Casimir bounds for Ni₁₁ as an 11-site fragment of the kagome lattice

All 11 sites are Ni²⁺ (s = 1). H = Σ J Sᵢ·Sⱼ over 14 bonds (model values, cm⁻¹):
J = 20 on 1–2, 1–7, 2–3, 2–7, 3–4, 3–8, 4–5, 4–8, 5–6, 5–9, 6–9, 8–10, 8–11, 10–11
Bound E₀, the lowest of its 177,147 energies, by splitting H into solvable pieces.

Bounds are rounded outwards (lower ones down, upper ones up). Gaps, the slack and its shares come from the printed numbers.

If H is a sum of pieces, E₀ is at least the sum of their lowest eigenvalues. S(A) sums the spins on the sites A, so S(A)² = Σ s(s+1) + 2Σ Sᵢ·Sⱼ. Two such spins of sizes a and b, coupled to c (written a ⊗ b → c), have S(A)·S(B) = [c(c+1) − a(a+1) − b(b+1)]/2. Images are under the 16 symmetries generated by (6 9), (1 6)(2 5)(3 4)(7 9) and (10 11).

Minimizing each bond, E₀ ≥ −14×20×1×(1 + 1) = −560. That would need S₈·S(3,4,10,11) = −4×2 = −8, below its minimum −5.

A star is a site with some of its neighbours. A linear program shares the couplings among stars:
  10 S₈·S(3,4,10,11) ≥ −10×1×(4 + 1) = −50
  10 S₂·S(1,3,7) ≥ −10×1×(3 + 1) = −40; likewise S₅·S(4,6,9)
  10 S₃·S(2,4,8) ≥ −10×1×(3 + 1) = −40; likewise S₄·S(3,5,8)
  10 S₁·S(2,7) ≥ −10×1×(2 + 1) = −30; likewise S₆·S(5,9), S₇·S(1,2) and S₉·S(5,6)
  10 S₁₀·S(8,11) ≥ −10×1×(2 + 1) = −30; likewise S₁₁·S(8,10)
Pairs in several pieces get their full J: 2×10 = 20 on 1–2, 1–7, 2–3, 3–4, 3–8, 8–10, 10–11 (and pairs equivalent by symmetry). So E₀ ≥ −50 − 2×40 − 2×40 − 4×30 − 2×30 = −390. No weights do better: ⟨Sᵢ·Sⱼ⟩ = −1 on 1–2, 2–7, 3–4, 3–8, 4–8, 5–6, 5–9; −2 on 1–7, 2–3, 4–5, 6–9; −1.5 on 8–10, 8–11, 10–11 obeys all such inequalities at this energy. But it makes S(8,10,11)² = 6 + 2×(−3×1.5) = −3, below its minimum 0.

Adding triangles:
  10 S₃·S(2,4,8) ≥ −10×1×(3 + 1) = −40; likewise S₄·S(3,5,8)
  10 S(1,2,7)² ≥ 0; likewise S(5,6,9)²
  10 S₃·S(2,8) ≥ −10×1×(2 + 1) = −30; likewise S₄·S(5,8)
  10 S(8,10,11)² ≥ 0
Pairs in several pieces get their full J: 2×10 = 20 on 2–3, 3–4, 3–8 (and pairs equivalent by symmetry). Subtract the squares' s(s+1) terms, 90×2 = 180. So E₀ ≥ −2×40 − 2×30 − 180 = −320.

S(A)², S(B)² and S(A)·S(B) commute, so mixed pieces are solvable too, bonded or not:
  −1.65 S(1,2,7)·S(3,4,8) + 0.85 S(1,2,7)² + 0.4 S(3,4,8)² is least at 2 ⊗ 3 → 5: −1.65×6 + 0.85×6 + 0.4×12 = 0 [2 images]
  −1.5 S(2,3)·S(1,4,7,8) + 0.25 S(2,3)² + 0.825 S(1,4,7,8)² is least at 0 ⊗ 0 → 0: −1.5×0 + 0.25×0 + 0.825×0 = 0 [2 images]
  −2.8 S(3,4)·S(8,10,11) + 2.8 S(8,10,11)² is least at 2 ⊗ 1 → 3: −2.8×2 + 2.8×2 = 0
  8.6 S₈·S(3,4,10,11) + 1.4 S(3,4,10,11)² is least at 1 ⊗ 3 → 2: 8.6×(−4) + 1.4×12 = −17.6
  13.05 S₂·S(1,3,7) + 2.175 S(1,3,7)² is least at 1 ⊗ 3 → 2: 13.05×(−4) + 2.175×12 = −26.1 [2 images]
  −1.2 S₃·S(1,2,7) + 0.6 S(1,2,7)² is least at 1 ⊗ 1 → 2: −1.2×1 + 0.6×2 = 0 [2 images]
  9.3 S₃·S(2,4,8) + 1.575 S(2,4,8)² is least at 1 ⊗ 2 → 1: 9.3×(−3) + 1.575×6 = −18.45 [2 images]
  5.55 S₂·S(1,7) + 5.55 S(1,7)² is least at 1 ⊗ 1 → 0: 5.55×(−2) + 5.55×2 = 0 [2 images]
  5.8 S₈·S(10,11) + 5.8 S(10,11)² is least at 1 ⊗ 1 → 0: 5.8×(−2) + 5.8×2 = 0
Pairs in several pieces get their full J: 13.05 + 5.55 + 1.7 + 1.2 − 1.5 = 20 on 1–2; 4.35 − 1.2 − 1.5 − 1.65 = 0 on 1–3; 1.65 − 1.65 = 0 on 1–4, 1–8; 11.1 + 4.35 + 1.7 + 1.65 + 1.2 = 20 on 1–7; 13.05 + 9.3 + 0.5 − 1.2 − 1.65 = 20 on 2–3; 3.15 − 1.5 − 1.65 = 0 on 2–4, 2–8; 2×9.3 + 2.8 + 2×0.8 − 2×1.5 = 20 on 3–4; 9.3 + 8.6 + 3.15 + 1.65 + 2×0.8 − 1.5 − 2.8 = 20 on 3–8; 2.8 − 2.8 = 0 on 3–10; 8.6 + 5.8 + 5.6 = 20 on 8–10; 11.6 + 5.6 + 2.8 = 20 on 10–11 (and pairs equivalent by symmetry). Subtract the squares' s(s+1) terms, 89×2 = 178. So E₀ ≥ −17.6 − 2×26.1 − 2×18.45 − 178 = −284.7.

Any state's mean energy bounds E₀ from above. A collinear state with 2, 5, 8 down frustrates 1–7, 3–4, 6–9, 10–11 and gives −10×20 + 4×20 = −120. In a coupled state Sᵢ acts as gᵢS(A) (projection theorem), with g = 1 at first. Joining A to B adds the energy K times the product S(A)·S(B), where K = Σ J gᵢgⱼ over the bonds between them:
  S₆ with S₉, 1 ⊗ 1 → 1: product (2 − 2 − 2)/2 = −1, K = 20, energy −20; g scales by 1/2 and 1/2.
  S₄ with S(6,9), 1 ⊗ 1 → 2: product (6 − 2 − 2)/2 = 1, K = 0, energy 0; g scales by 1/2 and 1/2.
  S(4,6,9) with S₅, 2 ⊗ 1 → 1: product (2 − 6 − 2)/2 = −3, K = 20×(1/2) + 2×20×(1/4) = 20, energy −60; g scales by (6 − 3)/2 = 3/2 and −1/2.
  S₂ with S(4,5,6,9), 1 ⊗ 1 → 2: product (6 − 2 − 2)/2 = 1, K = 0, energy 0; g scales by 1/2 and 1/2.
  S₁ with S₇, 1 ⊗ 1 → 1: product (2 − 2 − 2)/2 = −1, K = 20, energy −20; g scales by 1/2 and 1/2.
  S(2,4,5,6,9) with S₃, 2 ⊗ 1 → 1: product (2 − 6 − 2)/2 = −3, K = 20×(1/2) + 20×(3/8) = 17.5, energy −52.5; g scales by (6 − 3)/2 = 3/2 and −1/2.
  S(1,7) with S(2…6,9), 1 ⊗ 1 → 0: product (0 − 2 − 2)/2 = −2, K = 2×20×(1/2)×(3/4) = 15, energy −30.
  S₈ with S₁₁, 1 ⊗ 1 → 1: product (2 − 2 − 2)/2 = −1, K = 20, energy −20; g scales by 1/2 and 1/2.
  S(8,11) with S₁₀, 1 ⊗ 1 → 0: product (0 − 2 − 2)/2 = −2, K = 2×20×(1/2) = 20, energy −40.
So E₀ ≤ −3×20 − 60 − 52.5 − 30 − 40 = −242.5, with S = 0.

method | certified E₀ | relative gap to −251.77
14 bonds | ≥ −560.00 | 122%
+ 33 stars | ≥ −390.00 | 55%
+ 4 triangles | ≥ −320.00 | 27%
15 pieces as above | ≥ −284.70 | 13%
best mixed pieces found on pairs, ≤ 6 connected sites, stars or bicliques (<0.1 s) | ≥ −284.42 | 13%
SDP, ⟨O†O⟩ ≥ 0 for O linear in the spins (18 moments, <0.1 s) | ≥ −320.01 | 27%
SDP, O quadratic (326 moments, 0.3 s) | ≥ −260.43 | 3.4%
collinear | ≤ −120.00 | 52%
coupled | ≤ −242.50 | 3.7%
matrix-product state (19 multiplets kept, S = 0, 1 s) | ≤ −251.77 | 0

Uncertified ⟨Sᵢ·Sⱼ⟩, averaged over images, in the matrix-product state (coupled state in brackets): −0.806 (−0.750) on 1–2, −1.000 (−1.000) on 1–7, −1.287 (−1.500) on 2–3, −1.361 (−1.125) on 3–4, −0.255 (0.000) on 3–8, −0.960 (−1.000) on 8–10, −1.000 (−1.000) on 10–11. The last split's slack, −251.77 + 284.7 = 32.93, divides among its pieces by how far their means in that state (from unrounded correlations) exceed their minima:
piece | mean | minimum | share with images
−1.5 S(2,3)·S(1,4,7,8) + 0.25 S(2,3)² + 0.825 S(1,4,7,8)² | 5.44 | 0 | 33%
9.3 S₃·S(2,4,8) + 1.575 S(2,4,8)² | −15.4 | −18.45 | 19%
−1.65 S(1,2,7)·S(3,4,8) + 0.85 S(1,2,7)² + 0.4 S(3,4,8)² | 2.2 | 0 | 13%
5.55 S₂·S(1,7) + 5.55 S(1,7)² | 2.15 | 0 | 13%
8.6 S₈·S(3,4,10,11) + 1.4 S(3,4,10,11)² | −15.1 | −17.6 | 8%
13.05 S₂·S(1,3,7) + 2.175 S(1,3,7)² | −25.18 | −26.1 | 6%
−1.2 S₃·S(1,2,7) + 0.6 S(1,2,7)² | 0.92 | 0 | 6%
−2.8 S(3,4)·S(8,10,11) + 2.8 S(8,10,11)² | 0.67 | 0 | 2%
5.8 S₈·S(10,11) + 5.8 S(10,11)² | 0.46 | 0 | 1%
Rounding makes the shares total 101%.